Bounds on the strength of the ¹A₁ → ¹B₂ line of cyclobutenedione

Cyclobutenedione, C₄H₂O₂, is the planar ring C(O)–C(O)–CH–CH, numbered 1 to 4 in that order, with O5 on C1 and O6 on C2. The ring atoms lie on a circle in the yz plane, with z pointing from its centre to the middle of C1–C2 and numbers increasing from +z towards +y, and outside bonds are radial. Its bonds, and their symmetric copies, are C1–C2 = 1.58, C2–C3 = 1.51, C3–C4 = 1.36, C1–O5 = 1.19 and C–H = 1.09 Å. Ĥ is the Coulomb Hamiltonian of 6 π electrons (36 more are frozen) in 6 orbitals: π₁² π₂² π₃² of Hartree–Fock (RHF) in cc-pVDZ, and the 3 virtual π combinations closest to the STO-3G space. Its rounded integrals define a finite-basis problem, not the continuum one. Energies are in mEh, with totals counted from E(RHF) = −302.320 Eh. The Fock levels are π₁ −612 (23% each on C1 and C2), π₂ −539 (34% each on O5 and O6), π₃ −425 (37% each on C3 and C4), π₄ 151 (33% each on C3 and C4), π₅ 177 (27% each on C1 and C2) and π₆ 392 (25% each on C1 and C2). Percentages are uncertified weights of orbitals on atoms and, below, of vectors in excitations i → a of the RHF determinant (only the largest are listed). The active orbitals are then relaxed to minimize the mean energy of the two states below (CASSCF), and keep their names.

ψ₀ is the lowest of 92 ¹A₁ states and ψ₁ the lowest of 83 ¹B₂ states (in C₂v), ω above it. Bound T = |⟨ψ₁|Σy|ψ₀⟩|, with the sum over electrons, in bohr, and this component's oscillator strength f = ⅔ωT² (ω in Eh), given sharp floors under the next level of each symmetry. The trial pairs φ₀, φ₁ start from the determinant with RHF's occupations and its best combination of single excitations (rank 0/1), and are improved by the Ritz method in their Krylov spaces. Bounds are rounded outwards. Widths are taken from the printed bounds; other table entries, intermediate steps and diagnostics use unrounded values.

As an exception, the bounds on f come from the printed ones on T and ω. The sines s₀ and s₁ and the margin e are rounded up, and the percentage after “at least” down.

ψ₁ is 65% π₃ → π₄, 8.2% π₁ → π₄ and 6.3% π₂ π₃ → π₄². The second levels, rounded down and proved by untimed Cholesky factorizations, are β = 228 for ¹A₁ (41% π₂ → π₄) and 285 for ¹B₂ (27% π₁ → π₄). Filling the highest eigenvalues of y in these orbitals, 3.17, 1.57 and 1.36, with 6 electrons gives ‖Σy‖ ≤ 12.3.

A trial state with mean energy E and spread σ is within an angle tan θ ≤ σ/(β − E) of its target; call the resulting sines s₀ and s₁. Let t = |⟨φ₁|Σy|φ₀⟩|, and let Δ_j = √(‖Σy φ_j‖² − t²) be the size of whatever else the operator makes of φ_j. Splitting each ψ along and across its φ, Cauchy–Schwarz puts T within e = s₁Δ₀ + s₀Δ₁ + s₀s₁‖Σy‖ of t cos θ₀ cos θ₁.

At Krylov 8, tan θ₀ ≤ 2.054/(228 + 81.0) and tan θ₁ ≤ 26.52/(285 − 230.0), so s₀ = 0.00665 and s₁ = 0.435. There t = 1.338, Δ₀ = 1.64 (59% π₂ → π₅ and 9.2% π₃ → π₄) and Δ₁ = 2.64 (41% π₃² → π₄² and 22% π₂ → π₄). So e = 0.435×1.64 + 0.00665×2.64 + 0.00665×0.435×12.3 ≈ 0.77, and T lies between 0.9007×1.338 − e and 1.338 + e, in [0.4, 2.2]. Temple's corrections σ²/(β − E) are 0.0136 and 12.8, which put ω in [298, 312] about E₁ − E₀ = 311.0.
trial pair | dimensions | ms | t | Δ₀ | Δ₁ | s₀ | s₁ | T | ω | f
rank 0/1 | 1/5 | 0.4 | 2.079 | 1.54 | 2.97 | no bound, as E > β | – | – | – | –
Krylov 2 | 2/2 | 0.4 | 1.869 | 1.36 | 2.89 | 0.328 | 0.945 | [0, 8.0] | [39, 357] | [0, 16]
Krylov 4 | 4/4 | 0.7 | 1.659 | 1.35 | 2.87 | 0.0910 | 0.638 | [0, 3.5] | [289, 323] | [0, 2.7]
Krylov 6 | 6/6 | 1 | 1.489 | 1.50 | 2.77 | 0.0193 | 0.675 | [0, 2.8] | [272, 316] | [0, 1.7]
Krylov 8 | 8/8 | 1 | 1.338 | 1.64 | 2.64 | 0.00665 | 0.435 | [0.4, 2.2] | [298, 312] | [0.03, 1.01]
Krylov 12 | 12/12 | 2 | 1.323 | 1.65 | 2.59 | 0.000456 | 0.0805 | [1.18, 1.46] | [309.29, 309.66] | [0.28, 0.45]
Krylov 16 | 16/16 | 2 | 1.334 | 1.64 | 2.58 | 1.79×10⁻⁵ | 0.00898 | [1.318, 1.349] | [309.619, 309.624] | [0.358, 0.376]

At Krylov 16, 99.7% of e comes from the upper state's angle alone; the upper state is 56 below its β, and the lower one 309. T's interval, of first order in the errors, is 2.3% of its middle wide, while ω's, of second order, is 0.0016%. This space has no diffuse or outer correlating orbitals, so the real line can lie far from the model's. The starting pair gives f = 0.902, at least 139% too high.